Thermal correlation of the spin-½ Ising ferromagnet in a tilted field on the diamond lattice at T = 5

The infinite diamond lattice has sites A and B in each cell (x,y,z). The bonds are A–B, A–B(−1,0,0), A–B(0,−1,0), A–B(0,0,−1) and their translates, where a bare letter means cell 0. Each site has Pauli matrices X, Y, Z, and H is the sum of −ZᵢZⱼ over bonds and −2 Xᵢ − 2 Zᵢ over sites. Bound ⟨Z₁Z₂⟩, where spin 1 is on A and spin 2 is on B, in any equilibrium state at temperature T = 5 that has all of H's symmetries.

Bounds are rounded outwards (lower ones down, upper ones up), unless marked "about". Gaps come from the printed numbers.

In equilibrium no local operator a can lower the free energy, which gives the energy–entropy balance ⟨a†[H,a]⟩/T ≥ ⟨a†a⟩ ln(⟨a†a⟩/⟨aa†⟩). The right side is convex, and so at least its tangent (1 + t)⟨a†a⟩ − c⟨aa†⟩ whenever c ≥ eᵗ.

Number the nearby sites 3 = B(−1,0,0), 4 = B(0,−1,0), 5 = B(0,0,−1), 6 = A(1,0,0), 7 = A(0,1,0), 8 = A(0,0,1). Then [H, X₁] = −2iY₁Z₂ − 2iY₁Z₃ − 2iY₁Z₄ − 2iY₁Z₅ − 4iY₁ and [H, Z₁] = 4iY₁, and so on. Symmetry, with complex conjugation, reduces the averages needed below to m₁ = ⟨Z₁Z₂⟩, m₂ = ⟨Z₁⟩, m₃ = ⟨X₁⟩, m₄ = ⟨X₁Z₂⟩, m₅ = ⟨X₁X₂⟩, m₆ = ⟨Y₁Y₂⟩, m₇ = ⟨Z₂Z₃⟩ and m₈ = ⟨Z₁Z₂Z₃⟩. Each inequality is scaled to whole numbers.

For a lower bound:
a = 1 − X₂ − iY₂ − Z₂ has ⟨a†a⟩ = 4 − 4m₂, ⟨aa†⟩ = 4 − 4m₃ and ⟨a†[H,a]⟩ = 16m₁ − 16m₂ + 8m₃, and with t = 1/8, c = 17/15 gives 1 + 96m₁ + 39m₂ − 88m₃ ≥ 0.
a = X₂ + iY₂ has ⟨a†a⟩ = 2 − 2m₂, ⟨aa†⟩ = 2 + 2m₂ and ⟨a†[H,a]⟩ = −8 + 16m₁ − 8m₂ + 4m₃, and with t = −1, c = 3/8 gives −17 + 64m₁ − 17m₂ + 16m₃ ≥ 0.
a = X₂ + iY₂ − Z₂ has ⟨a†a⟩ = 3 − 2m₂ − 2m₃, ⟨aa†⟩ = 3 + 2m₂ + 2m₃ and ⟨a†[H,a]⟩ = −16 + 16m₁ − 4m₂ + 12m₃ + 8m₄, and with t = −1, c = 3/8 gives −83 + 128m₁ − 2m₂ + 126m₃ + 64m₄ ≥ 0.
Stationarity, ⟨[H, Y₂]⟩ = 0, gives m₂ − m₃ − 2m₄ = 0.
Added with weights 7, 21, 3, 91, these make −599 + 2400m₁ + m₂ + 7m₃ + 10m₄ ≥ 0. As no m exceeds 1 in size, m₁ ≥ 581/2400, about 0.242.

For an upper bound:
a = X₁X₂ + Y₁Y₂ + Z₁Z₂ has ⟨a†a⟩ = 3 − 2m₁ − 2m₅ − 2m₆, ⟨aa†⟩ = 3 − 2m₁ − 2m₅ − 2m₆ and ⟨a†[H,a]⟩ = 24m₁ − 24m₇, and with t = 0, c = 1 gives m₁ − m₇ ≥ 0.
a = X₂ + iY₂ − Z₁X₂ − iZ₁Y₂ has ⟨a†a⟩ = 4 + 4m₁ − 8m₂, ⟨aa†⟩ = 4 − 4m₁ and ⟨a†[H,a]⟩ = −8 + 16m₁ − 8m₂ + 16m₃ − 16m₄ + 24m₇ − 24m₈, and with t = 1/2, c = 5/3 gives −7 − 71m₁ + 78m₂ + 24m₃ − 24m₄ + 36m₇ − 36m₈ ≥ 0.
a = −iY₂ − Z₂ + iZ₁Y₂ + Z₁Z₂ has ⟨a†a⟩ = 4 − 4m₂ + 4m₃ − 4m₄, ⟨aa†⟩ = 4 − 4m₂ − 4m₃ + 4m₄ and ⟨a†[H,a]⟩ = 16 + 8m₁ − 12m₂ + 24m₃ − 16m₄ + 8m₅ − 12m₈, and with t = 3/2, c = 9/2 gives 14 + 2m₁ − 13m₂ − 29m₃ + 31m₄ + 2m₅ − 3m₈ ≥ 0.
a = X₂ − iY₂ + Z₁X₂ − iZ₁Y₂ has ⟨a†a⟩ = 4 + 4m₁ + 8m₂, ⟨aa†⟩ = 4 − 4m₁ and ⟨a†[H,a]⟩ = 24 + 48m₁ + 72m₂ + 16m₃ + 16m₄ + 24m₇ + 24m₈, and with t = 2, c = 15/2 gives 57 − 81m₁ − 24m₂ + 8m₃ + 8m₄ + 12m₇ + 12m₈ ≥ 0.
Stationarity, ⟨[H, Y₂]⟩ = 0, gives m₂ − m₃ − 2m₄ = 0.
Added with weights 519, 7, 8, 23, 128, these make 1374 − 1825m₁ + 18m₂ − 8m₃ + 8m₄ + 16m₅ + 9m₇ ≥ 0. As no m exceeds 1 in size, m₁ ≤ 1433/1825, about 0.785.

Imposing this for every a on k connected sites, at 12 equally spaced t up to ±1.375, with stationarity and positive density matrices on k + 1 sites, is a semidefinite program. Gaps are relative to the last interval's midpoint, 0.666.
k | shapes of k sites | unknown averages | m₁ ≥ | m₁ ≤ | gap | time
1 | 1 | 6 | 0.320 | 0.987 | 100% | 0.05 s
2 | 1 | 20 | 0.405 | 0.893 | 73% | 0.1 s
3 | 1 | 128 | 0.438 | 0.893 | 68% | 4 s
The short upper bound above beats the rows k = 2 and 3, whose grid lacks its t = 0, 1/2, 3/2 and 2.

At k = 3, the range is [−0.786, 0.893] without the balance inequalities, [0.432, 0.893] with only the negative t, [0.171, 0.893] with only the positive t, and [0.412, 0.893] with four t up to ±1.125. Leaving out stationarity gives [0.413, 0.896]. At other temperatures, with the t spaced to suit, it is [0.056, 0.073] at T = 20, [0.143, 0.230] at T = 10, [0.786, 0.893] at T = 5/2 and [0.887, 0.893] at T = 5/4.